The magnetization curve of the spin-1 Heisenberg double sawtooth chain

Each cell n ∈ ℤ has spins aₙ, bₙ and cₙ of length 1 (ħ = 1), and

H = H₀ − h Sᶻ_total, with H₀ = Σₙ [aₙ·bₙ + aₙ·cₙ + bₙ·aₙ₊₁ + cₙ·aₙ₊₁ + aₙ·aₙ₊₁].

Bound M, the ground state's Sᶻ per cell, for h ≥ 0.

Bounds on energies, M and h are rounded outwards (lower ones down, upper ones up). Widths come from the printed bounds.

Let e(h) be the ground-state energy per cell. At h = 1.5, the translates of

K = a₁·b₁ + a₁·c₁ + b₁·a₂ + c₁·a₂ + a₁·a₂ − 0.75 aᶻ₁ − 0.75 aᶻ₂ − 1.5 bᶻ₁ − 1.5 cᶻ₁

add up to H. The lowest sectors of K begin at −3.147 for total Sᶻ = −1 (16 states), −5.739 for 0 (19), −5.974 for 1 (16) and −5 for 2 (10). The lowest is a root of 32λ³ + 304λ² + 694λ + 119. So e(1.5) ≥ −5.974.

Below, L ≤ e comes in the same way from clusters of up to seven spins, with optimized weights. These are separate certificates, which are not printed, and L(1.5) = −5.724 improves on the bound from K. A matrix-product state with ⟨H₀⟩ ≤ ε and magnetization m (both rounded safely) gives e ≤ U = ε − hm, rounded up. Reversing all spins shows that M ≥ 0 for h > 0. A ground state at h is a trial state at h′, so (h′ − h)M ≤ U(h) − L(h′), and the best h′ on each side gives the last column. A cluster certificate proves M = 3 for h > 8.001.

h | ε | m | U | L | proved M
0 | −4.1362 | 1 | −4.1362 | −4.154 | within ±1.03
0.75 | −4.1362 | 1 | −4.8862 | −4.906 | 0.97 to 1.12
1.5 | −4.1362 | 1 | −5.6362 | −5.724 | 0.98 to 1.44
2.25 | −3.3816 | 1.4329 | −6.6056 | −6.715 | 1.17 to 1.71
3 | −2.8624 | 1.6279 | −7.7461 | −7.887 | 1.37 to 1.94
3.75 | −1.5712 | 2 | −9.0712 | −9.195 | 1.57 to 2.09
4.5 | −1.5712 | 2 | −10.5712 | −10.664 | 1.83 to 2.18
5.25 | −0.8814 | 2.134 | −12.0849 | −12.203 | 1.92 to 2.40
6 | 0.3026 | 2.3447 | −13.7656 | −13.896 | 2.08 to 2.55
6.75 | 1.6296 | 2.553 | −15.6031 | −15.674 | 2.27 to 2.76
7.5 | 2.9473 | 2.7379 | −17.5869 | −17.667 | 2.55 to 2.89
8.25 | 5 | 3 | −19.75 | −19.75 | 3

The trial energy −4.1362 − h exceeds L(0) by at most 0.0178 and L(1.5) by at most 0.0878, so 1 − 0.0178/h ≤ M ≤ 1 + 0.0878/(1.5 − h) in between. For 0.375 ≤ h ≤ 1.125, this keeps M within 0.95 to 1.24, where 1 is 1/3 of saturation. The trial state at h = 0 has, averaged over n, ⟨aᶻₙ⟩ = −0.633, ⟨bᶻₙ⟩ = 0.817, ⟨cᶻₙ⟩ = 0.817, ⟨aₙ·bₙ⟩ = −1.191, ⟨aₙ·cₙ⟩ = −1.191, ⟨bₙ·aₙ₊₁⟩ = −1.191, ⟨cₙ·aₙ₊₁⟩ = −1.191 and ⟨aₙ·aₙ₊₁⟩ = 0.627.

The trial states stay at m ≈ 2 (2/3 of saturation) from h = 3.75 to 4.5, but with U − L up to 0.1238 there, M is held only loosely. The trial state at h = 3.75 has, averaged over n, ⟨aᶻₙ⟩ = 0.042, ⟨bᶻₙ⟩ = 0.979, ⟨cᶻₙ⟩ = 0.979, ⟨aₙ·bₙ⟩ = −0.074, ⟨aₙ·cₙ⟩ = −0.074, ⟨bₙ·aₙ₊₁⟩ = −0.074, ⟨cₙ·aₙ₊₁⟩ = −0.074 and ⟨aₙ·aₙ₊₁⟩ = −1.274.

At h = 0.75, the rows 0 and 1.5 give (−4.154 + 4.8862)/0.75 ≤ M ≤ (−4.8862 + 5.724)/0.75. That interval depends on the cluster (a run of sites in the order a₁, b₁, c₁, a₂, …) as follows.

best of up to three clusters of each length, by the sum of both L | L(0) | L(1.5) | M(0.75) | width, as a part of saturation | time
a₁…a₂ | −5.00001 | −5.974 | 0 to 1.46 | 49% | 0.03 s
a₁…b₂ | −4.646 | −5.947 | 0.32 to 1.42 | 37% | 0.08 s
a₁…c₂ | −4.279 | −5.922 | 0.80 to 1.39 | 20% | 0.2 s
first table (up to 7 spins) | −4.154 | −5.724 | 0.97 to 1.12 | 5.0% | 0.6 s

The rounded table can't prove an exactly flat plateau, but it limits how wide one can be. A state of magnetization M has ⟨H₀⟩ ≥ L + hM for every row of the first table. To be a ground state it must lie at or below every trial energy, which is possible only between the fields listed here for chosen values of M.

M | ⟨H₀⟩ ≥ | lowest h | highest h
0 | −4.154 | 0 | (−4.1362 + 4.154)/1 ≤ 0.02
1 | −4.154 | 0 | (−3.3816 + 4.154)/(1.4329 − 1) ≤ 1.79
2 | −1.664 | (−1.664 + 2.8624)/(2 − 1.6279) ≥ 3.22 | (0.3026 + 1.664)/(2.3447 − 2) ≤ 5.71